Lowest energy at 2/3 flux quantum per cell in an oblique lattice with plane group p1

A spinless charge in the infinite plane has H = (−i∇ − A)² + V, with

V = −0.05 C₁ − 0.1 C₂ − 0.05 C₃
C₁ = cos x
C₂ = sin y
C₃ = cos(x − y)

The coordinates are the phases bᵢ·r of the cell's reciprocal basis, so ∇² = ∂x² + 0.5∂x∂y + 1.25∂y², with energies in units of ħ²b₁²/2m. Reciprocal vectors G = (h, j) have integer entries, and |G|² = h² + 0.5hj + 1.25j². Lengths are in units of 1/b₁. The field B = curl A is uniform, and B times the cell's area is 2π × 2/3. Bound the bottom E₀ of the spectrum.

Bounds are rounded outwards (lower ones down, upper ones up) unless marked ≈, and the factors exp(−X/2) and √(1 − exp(−X)) below are rounded up. Percentages come from the printed numbers.

The cell's area is 4π²/√1.1875, so B ≈ 0.11562339, and without V the Landau levels are (2n + 1)B. Term by term V ≥ −(0.05×1 + 0.1×1 + 0.05×1) = −0.2, and subdividing the cell proves V ≥ v = −0.177. Hence E₀ ≥ B + v ≥ −0.0614. By the diamagnetic inequality, E₀ is also at least its value with no field, which plane waves put above −0.0060. To mix the two, let K = (−i∇ − A)² ≥ B and write H = 0.8K + (0.2K + V). The bracket is at least the bottom of −0.2∇² + V, which plane waves put above −0.0288. So E₀ ≥ 0.8B − 0.0288 ≥ 0.0636, better than either.

Let P project on the lowest Landau level. It turns a wave exp(iG·r) into exp(−X/2) times a unitary, with X = |G|²/2B. These are the waves of V and V²:

wave | G² | sum of coefficients' sizes ≤ | X | exp(−X/2) ≤
C₁ | 1 | 1 | 4.32 | 0.116
C₂ | 1.25 | 1 | 5.405 | 0.068
C₃ | 1.75 | 1 | 7.57 | 0.023
C₄ = sin x | 1 | 1 | 4.32 | 0.116
C₅ = cos y | 1.25 | 1 | 5.405 | 0.068
C₆ = sin(x − y) | 1.75 | 1 | 7.57 | 0.023
C₇ = sin(x + y) | 2.75 | 1 | 11.9 | 0.003
C₈ = cos 2x | 4 | 1 | 17.3 | 0.001
C₉ = cos(2x − y) | 4.25 | 1 | 18.4 | 0.001
C₁₀ = sin(x − 2y) | 5 | 1 | 21.6 | 0.001
C₁₁ = cos 2y | 5 | 1 | 21.6 | 0.001
C₁₂ = cos(2x − 2y) | 7 | 1 | 30.3 | 0.001

So ‖PVP‖ ≤ 0.05×0.116 + 0.1×0.068 + 0.05×0.023 = 0.01375. Each wave leaks out of the level with amplitude √(1 − exp(−X)), so the squared coupling to higher levels is at most (0.05×0.994 + 0.1×0.998 + 0.05×1)² ≤ 0.03981. It's also at most ‖PV²P‖, and
V² = 0.0075 + 0.005 C₄ + 0.0025 C₅ − 0.005 C₆ + 0.005 C₇ + 0.00125 C₈ + 0.0025 C₉ − 0.005 C₁₀ − 0.005 C₁₁ + 0.00125 C₁₂
makes that at most 0.0075 + 0.005×0.116 + 0.0025×0.068 + 0.005×0.023 + 0.005×0.003 + 0.00125×0.001 + 0.0025×0.001 + 0.005×0.001 + 0.005×0.001 + 0.00125×0.001 ≤ 0.00840. The two blocks of H are at least B − 0.01375 ≥ 0.10187 and 3B + v ≥ 0.16987. The 2×2 matrix with that diagonal and squared coupling 0.0084 gives E₀ ≥ 0.0381, which is no improvement. From above, the level's Gaussian state damps each wave by exp(−X). Centred at (0, 1/2)π, where C₁ ≈ 1.00, C₂ ≈ 1.00 and C₃ ≈ 0, it gives E₀ ≤ 0.1146.

The unitaries for (1, 0) and (0, 1) commute up to exp(±2πi × 3/2), so they reduce to 2×2 clock and shift matrices, times phases exp(iθ₁) and exp(iθ₂). Now let P keep N levels. At each θ, Ritz's method gives an upper bound. Any E < (2N + 1)B + v is a lower one if no eigenvalue falls below it on subtracting [PV²P − (PVP)²]/[(2N + 1)B + v − E] (Schur). The best state's energy is stationary in θ, so a grid of half-spacing δ misses it by at most ½Σ|V(G)|(|h| + |j|)²δ² ≈ 0.175δ², an allowance that the lower bounds include.

N | (2N + 1)B + v | E₀ ≥ | E₀ ≤ | width/(B − E₀) | allowance for θ | time
1 | 0.17 | 0.0442 | 0.1068 | 396% | 0.0013 | 0.1 s
2 | 0.40 | 0.0831 | 0.1068 | 150% | 0.00015 | 0.4 s
4 | 0.86 | 0.0963 | 0.1046 | 53% | 0.00015 | 0.4 s
8 | 1.79 | 0.0995 | 0.1007 | 7.6% | 1.6×10⁻⁵ | 0.7 s
32 | 7.34 | 0.0998275 | 0.0998295 | 0.013% | 1.8×10⁻⁶ | 4.3 s

So 0.0998275 ≤ E₀ ≤ 0.0998295, and the lattice lowers the energy by between 0.0157938 and 0.0157959. At other fields:

flux quanta | B | E₀ | B − E₀
0 | 0 | [−0.0060, −0.0059] | [0.0059, 0.0060]
2/3 | 0.11562339 | [0.0998275, 0.0998295] | [0.0157938, 0.0157959]
1 | 0.17344 | [0.1398, 0.1400] | [0.0334, 0.0337]
2 | 0.34687 | [0.2958, 0.2959] | [0.0509, 0.0511]